A Schur complement for the quantum dimer model on an open ladder of four rungs

The bonds ⟨ij⟩ are 1–2, 1–3, 2–4, 3–4, 3–5, 4–6, 5–6, 5–7, 6–8, 7–8. The states are the coverings of all sites by disjoint bonds. Each way of re-pairing two dimers has amplitude −t, and adds v to the energy of the covering that allows it. Enclose the lowest eigenvalue E₀ for
  (a) t = 1; v = −1
  (b) t = 1; v = 3
  (c) t = 2; v = 3
  (d) t = 2; v = 1

Bounds, including intermediate ones, are rounded outwards (lower ones down, upper ones up). Percentages come from the rounded numbers as printed.

(a) No off-diagonal element is positive, so by Perron–Frobenius some ground state is nonnegative and has every symmetry. Up to the site permutations (1 2)(3 4)(5 6)(7 8) and (1 7)(2 8)(3 5)(4 6), the amplitudes (with their weights) are ψ₁ on [1–2 3–4 5–6 7–8] (1), ψ₂ on [1–2 3–4 5–7 6–8] (2), ψ₃ on [1–2 3–5 4–6 7–8] (1), ψ₄ on [1–3 2–4 5–7 6–8] (1). The weight w counts the configurations that share an amplitude. H is symmetric for the squared norm Σ wψ², and ⟨H⟩ = Σ wψ(Hψ)/Σ wψ². On the amplitudes, H acts as
  (Hψ)₁ = −3ψ₁ − 2ψ₂ − ψ₃
  (Hψ)₂ = −ψ₁ − 2ψ₂ − ψ₄
  (Hψ)₃ = −ψ₁ − ψ₃
  (Hψ)₄ = −2ψ₂ − 2ψ₄

Single out ψ₁, which has the lowest diagonal entry. Call its index a, and write Hₐₖ for the coefficient of ψₖ in (Hψ)ₐ. The block Q of the other amplitudes has no positive off-diagonal element. So for any positive vector u, it exceeds the diagonal matrix of the ratios dₖ = (Qu)ₖ/uₖ by a sum of squares. Eliminating those amplitudes then proves H ≥ E, if E is below every dₖ and Σₖ HₐₖHₖₐ/(dₖ − E) ≤ Hₐₐ − E. With u = (1, …, 1) the ratios are −3, −1, −4, and E = −4.57 passes:
  2/(−3 + 4.57) + 1/(−1 + 4.57) ≤ 1.5540 ≤ −3 + 4.57 = 1.57.

With u = (6, 3, 5) the ratios are −17/6, −1, −22/5, and E = −4.5 passes:
  2/(−17/6 + 4.5) + 1/(−1 + 4.5) ≤ 1.4858 ≤ −3 + 4.5 = 1.5.

For an upper bound, ψ = (10, 6, 3, 5) has Hψ = (−45, −27, −13, −22) and ⟨H⟩ = (−450 − 324 − 39 − 110)/(100 + 72 + 9 + 25) = −923/206 ≤ −4.4805. Second-order perturbation theory, Hₐₐ − Σₖ HₐₖHₖₐ/(Hₖₖ − Hₐₐ), gives −3 − 2 − 1/2 = −5.5, provably too low.

Hence −4.5 ≤ E₀ ≤ −4.4805, a gap of 1.3% of the trial energy's depth below the best unsymmetrized configuration (at −3). Numerically (uncertified) E₀ ≈ −4.4812, so the lower bound has 96% of the slack.

(b) Now
  (Hψ)₁ = 9ψ₁ − 2ψ₂ − ψ₃
  (Hψ)₂ = −ψ₁ + 6ψ₂ − ψ₄
  (Hψ)₃ = −ψ₁ + 3ψ₃
  (Hψ)₄ = −2ψ₂ + 6ψ₄

Single out ψ₃. With u = (1, …, 1) the ratios are 7, 4, 4, and E = 2.76 passes:
  1/(7 − 2.76) ≤ 0.2359 ≤ 3 − 2.76 = 0.24.

With u = (2, 1, 1) the ratios are 8, 3, 4, and E = 2.8 passes:
  1/(8 − 2.8) ≤ 0.1924 ≤ 3 − 2.8 = 0.2.

For an upper bound, ψ = (5, 2, 27, 1) has Hψ = (14, 6, 76, 2) and ⟨H⟩ = (70 + 24 + 2052 + 2)/(25 + 8 + 729 + 1) = 2148/763 ≤ 2.8153. Second-order perturbation theory gives 3 − 1/6 ≈ 2.833, provably too high.

Hence 2.8 ≤ E₀ ≤ 2.8153, a gap of 8.3% of the trial energy's depth below the best unsymmetrized configuration (at 3). Numerically E₀ ≈ 2.8149, so the lower bound has 97% of the slack.

(c) Now
  (Hψ)₁ = 9ψ₁ − 4ψ₂ − 2ψ₃
  (Hψ)₂ = −2ψ₁ + 6ψ₂ − 2ψ₄
  (Hψ)₃ = −2ψ₁ + 3ψ₃
  (Hψ)₄ = −4ψ₂ + 6ψ₄

Single out ψ₃. With u = (1, …, 1) the ratios are 5, 2, 2, and E = 1.76 passes:
  4/(5 − 1.76) ≤ 1.2346 ≤ 3 − 1.76 = 1.24.

For an upper bound, ψ = (8, 7, 14, 7) has Hψ = (16, 12, 26, 14) and ⟨H⟩ = (128 + 168 + 364 + 98)/(64 + 98 + 196 + 49) = 758/407 ≤ 1.8625. Second-order perturbation theory gives 3 − 2/3 ≈ 2.333, provably too high.

Hence 1.76 ≤ E₀ ≤ 1.8625, a gap of 9.0% of the trial energy's depth below the best unsymmetrized configuration (at 3). Numerically E₀ ≈ 1.8611, so the lower bound has 99% of the slack.

(d) Now
  (Hψ)₁ = 3ψ₁ − 4ψ₂ − 2ψ₃
  (Hψ)₂ = −2ψ₁ + 2ψ₂ − 2ψ₄
  (Hψ)₃ = −2ψ₁ + ψ₃
  (Hψ)₄ = −4ψ₂ + 2ψ₄

Single out ψ₃. With u = (1, …, 1) the ratios are −1, −2, −2, and E = −2.24 passes:
  4/(−1 + 2.24) ≤ 3.2259 ≤ 1 + 2.24 = 3.24.

For an upper bound, ψ = (11, 10, 7, 10) has Hψ = (−21, −22, −15, −20) and ⟨H⟩ = (−231 − 440 − 105 − 200)/(121 + 200 + 49 + 100) = −488/235 ≤ −2.0765. Second-order perturbation theory gives 1 − 2 = −1, provably too high.

Hence −2.24 ≤ E₀ ≤ −2.0765, a gap of 5.3% of the trial energy's depth below the best unsymmetrized configuration (at 1). Numerically E₀ ≈ −2.0784, so the lower bound has 99% of the slack.